Young-diagram inequalities for the SU(5) chain of linear tetramers

For each n ∈ ℤ, the sites aₙ, bₙ, cₙ and dₙ have five states (colours), P swaps two sites, and

H = Σₙ [−4 [P(aₙ, bₙ) + P(cₙ, dₙ)] + 2 P(bₙ, cₙ) + 3 P(dₙ, aₙ₊₁)].

Bound the ground-state energy per cell, e, in exact rationals.

Bounds and percentage ranges are rounded outwards (lower ends down, upper ends up). The gap and percentages come from the printed bounds.

Averaged over n, let x = ⟨P(aₙ, bₙ) + P(cₙ, dₙ)⟩/2, y = ⟨P(bₙ, cₙ)⟩ and z = ⟨P(dₙ, aₙ₊₁)⟩, so that e = −8x + 2y + 3z. A block here is two groups of sites, with one coupling inside each and one between them. The sum P(A) of all swaps in a group equals Σ(column − row) over the boxes of its Young diagram, which has at most five rows and is written by row lengths. The swaps across are P(A; B) = P(A ∪ B) − P(A) − P(B), and α⊗β → γ gives the diagrams of A, B and A ∪ B. A block's lowest level, averaged over its images under the lattice's symmetries, is a linear inequality on the means, and a linear program combines these.

Single bonds give x ≤ 1, y ≥ −1 and z ≥ −1, so e ≥ −8 − 2 − 3 = −13. Such blocks of three, four, five or six gain nothing in x, y and z alone.

All two-group blocks of up to six among seven consecutive sites (ordered a₁, b₁, c₁, d₁, a₂, …), with 15 unknowns, stay at −13.

From above, take products of antisymmetrized blocks. A swap is −1 inside one, and between blocks its mean is the chance of equal colours. Periods of 1, 2 and 3 cells were searched.
- Single sites, repeated every cell: give colour 1 to a₁, b₁ and colour 2 to c₁, d₁. Then x = 1, y = 0 and z = 0, so e ≤ −8.
- Pairs, repeated every cell: antisymmetrize b₁c₁ in colours {1, 2} and d₁a₂ in colours {1, 2}. Then x = 1/2, y = −1 and z = −1, so e ≤ −9.
- Up to five sites: nothing lower was found.

Numerically, weighted clusters of 7 sites certify e ≥ −11.027 (0.2 s for the best cluster tried), and a matrix-product state of bond dimension 32 certifies e ≤ −10.680 (3 s). The gap between the rational bounds −13 and −9 is 4.00, about 40% of the best upper bound's depth below the infinite-temperature energy of −0.6. By the numerical bounds, the rational lower bound's own error is 49 to 58% of that gap.

The matrix-product state has x = 0.850, y = −0.770 and z = −0.780 (uncertified). Its excess over −13 is the sum of each inequality's slack times its multiplier:

inequality | slack | multiplier | product
x ≤ 1 | 0.150 | 8 | 1.200
y ≥ −1 | 0.230 | 2 | 0.460
z ≥ −1 | 0.220 | 3 | 0.660

These products, from the rounded means, add up to 2.320.